Energy bounds for the spin-½ Heisenberg chain with silver-mean bonds

An infinite chain has spins Sₙ of length ½ (ħ = 1). A bond of type A adds 0.75 Sₙ·Sₙ₊₁ to H, and one of type B adds Sₙ·Sₙ₊₁. The letters are those of the infinite word that A → AAB, B → A generates. Bound the ground-state energy per site, e.

Bounds are rounded outwards (lower ones down, upper ones up). Gaps come from the printed bounds.

The word begins AABAABAAABAABAAABAABAABA. The letter counts transform by [[2, 1], [1, 0]], with leading eigenvalue 1 + √2, so A and B have frequencies √2/2 and (2 − √2)/2. Counting longer words in the substituted ones gives theirs likewise. Share each term equally among the windows of three spins that hold it. H is the sum of the windows' operators, so e is at least the mean of their lowest levels.

bonds | frequency | operator | lowest level
AA | −1 + √2 | 0.375 S₁·S₂ + 0.375 S₂·S₃ | −0.375
AB | (2 − √2)/2 | 0.375 S₁·S₂ + 0.5 S₂·S₃ | −(7 + 2√13)/32 ≈ −0.4441
BA | (2 − √2)/2 | 0.5 S₁·S₂ + 0.375 S₂·S₃ | −(7 + 2√13)/32 ≈ −0.4441

So e ≥ −0.4155.

On five spins equal shares give −0.4003. Shares may depend on the word, if they still add up along the chain. These optimized and rounded ones do better:

bonds | frequency | operator | lowest level
AAAB | (−4 + 3√2)/2 | 0.1 S₁·S₂ + 0.26 S₂·S₃ + 0.18 S₃·S₄ + 0.1 S₄·S₅ | −0.3048
AABA | (2 − √2)/2 | 0.12 S₁·S₂ + 0.28 S₂·S₃ + 0.4 S₃·S₄ + 0.17 S₄·S₅ | −0.4568
ABAA | (2 − √2)/2 | 0.18 S₁·S₂ + 0.4 S₂·S₃ + 0.28 S₃·S₄ + 0.13 S₄·S₅ | −0.4658
BAAA | (−4 + 3√2)/2 | 0.1 S₁·S₂ + 0.2 S₂·S₃ + 0.24 S₃·S₄ + 0.11 S₄·S₅ | −0.3045
BAAB | 3 − 2√2 | 0.1 S₁·S₂ + 0.18 S₂·S₃ + 0.16 S₃·S₄ + 0.1 S₄·S₅ | −0.2530

So e ≥ −0.3876.

From above, cut the chain into blocks in symmetrized ground states, so that cut bonds average to zero. For example, open blocks have ground energies −0.563 for A, −0.750 for B, −1.212 for AAA, −1.385 for AAB and −1.286 for ABA. Optimized cuts give e ≤ −0.310 for blocks of up to 2 spins, −0.337 for 4, −0.346 for 6, −0.352 for 8, −0.355 for 10, −0.358 for 12 and −0.359 for 14. With up to six, the main blocks are BAAAB (30% of the spins), ABAAB (30%) and AABA (15%). After 8 substitutions A and B become blocks of 1393 and 577 spins that tile the chain with the frequencies of A and B. On them, matrix-product states of bond dimension 16 have energies of at most −512.37 and −212.00, so the mean energy over the mean length gives e ≤ −0.3677.

In the optimized lower bounds below, each window may pass to the next any operator on their common spins, which can beat the shares printed above. A gap is the distance to −0.3677, as a fraction of |e| ≈ 0.3677.

spins | words | equal shares | gap | optimized | gap | time
3 | 3 | −0.4155 | 13% | −0.4155 | 13% | 0.09 s
4 | 4 | −0.446 | 21% | −0.414 | 13% | 0.1 s
5 | 5 | −0.4003 | 8.9% | −0.387 | 5.2% | 0.2 s
6 | 6 | −0.413 | 12% | −0.387 | 5.2% | 0.3 s
7 | 7 | −0.393 | 6.9% | −0.379 | 3.1% | 0.6 s
8 | 8 | −0.400 | 8.8% | −0.3772 | 2.6% | 2 s

Hence −0.3772 ≤ e ≤ −0.3677. The lower bound comes from the optimized windows of eight spins in this table, by a separate certificate that is not printed.